Anticommutation bounds for the Kitaev model on a trivalent cage of 2 triangles, 3 quadrilaterals and 2 hexagons

With Pauli matrices X, Y, Z on 10 sites, H is the sum of
−XᵢXⱼ on i–j = 1–7, 2–8, 3–9, 4–10, 5–6
−YᵢYⱼ on i–j = 1–2, 3–4, 5–10, 6–7, 8–9
−ZᵢZⱼ on i–j = 1–6, 2–3, 4–5, 7–8, 9–10
Bound its lowest eigenvalue E₀.

Bounds are rounded outwards (lower ones down, upper ones up). Percentages come from the printed bounds.

The 15 terms alone give E₀ ≥ −15×1 = −15. If strings P anticommute in pairs, (Σ cP)² = Σ c². Split H into such groups, and add up their minima:
  −X₁X₇ − Y₆Y₇ − Z₇Z₈ ≥ −√3
  −X₂X₈ − Y₁Y₂ − Z₂Z₃ ≥ −√3
  −X₃X₉ − Y₈Y₉ − Z₉Z₁₀ ≥ −√3
  −X₄X₁₀ − Y₅Y₁₀ − Z₄Z₅ ≥ −√3
  −X₅X₆ − Z₁Z₆ ≥ −√2
  −Y₃Y₄ ≥ −1
So E₀ ≥ −4×√3 − √2 − 1 ≥ −9.343.

Halving some terms between two groups does better:
  −0.5X₁X₇ − 0.5Y₁Y₂ − 0.5Z₁Z₆ ≥ −√0.75
  −0.5X₁X₇ − 0.5Y₆Y₇ − 0.5Z₇Z₈ ≥ −√0.75
  −0.5X₂X₈ − 0.5Y₁Y₂ − 0.5Z₂Z₃ ≥ −√0.75
  −0.5X₂X₈ − 0.5Y₈Y₉ − 0.5Z₇Z₈ ≥ −√0.75
  −0.5X₃X₉ − 0.5Y₃Y₄ − 0.5Z₂Z₃ ≥ −√0.75
  −0.5X₃X₉ − 0.5Y₈Y₉ − 0.5Z₉Z₁₀ ≥ −√0.75
  −0.5X₄X₁₀ − 0.5Y₃Y₄ − 0.5Z₄Z₅ ≥ −√0.75
  −0.5X₄X₁₀ − 0.5Y₅Y₁₀ − 0.5Z₉Z₁₀ ≥ −√0.75
  −0.5X₅X₆ − 0.5Y₅Y₁₀ − 0.5Z₄Z₅ ≥ −√0.75
  −0.5X₅X₆ − 0.5Y₆Y₇ − 0.5Z₁Z₆ ≥ −√0.75
So E₀ ≥ −10×√0.75 ≥ −8.661.

From above, take a stabilizer state with Z₁Z₆ = Z₂Z₃ = Z₄Z₅ = Z₇Z₈ = Z₉Z₁₀ = +1. The other 10 terms average 0, as each anticommutes with one of these (X₁X₇ with Z₁Z₆, X₂X₈ with Z₂Z₃, X₃X₉ with Z₂Z₃, X₄X₁₀ with Z₄Z₅, X₅X₆ with Z₁Z₆, Y₁Y₂ with Z₁Z₆, Y₃Y₄ with Z₂Z₃, Y₅Y₁₀ with Z₄Z₅, …). So E₀ ≤ −5×1 = −5.

Diagonalization certifies −7.98127 ≤ E₀ ≤ −7.98126. Relative to that upper bound, the groups are 8.5% off and the stabilizer state 37%. A moment bound minimizes ⟨H⟩ requiring only ⟨O†O⟩ ≥ 0, for O in the span of 1 and:
  the 30 single Paulis (9 moments after symmetry): no gain over −15
  the 15 terms, knowing only which anticommute (Lovász): E₀ ≥ −8.661, 8.5% off
  the terms, with their true products (51 moments): E₀ ≥ −8.661, 8.5% off
  + all strings on a site or bond (110 moments): E₀ ≥ −8.661, 8.5% off
  + products of touching terms (225 moments): E₀ ≥ −8.147, 2.1% off
  + products of any two terms (532 moments, 0.5 s): E₀ ≥ −8.103, 1.5% off

Uncertified means of each type of term:
term | Lovász | last relaxation | a ground state
XX | 0.577 | 0.595 | 0.636
YY | 0.577 | 0.513 | 0.504
ZZ | 0.577 | 0.513 | 0.456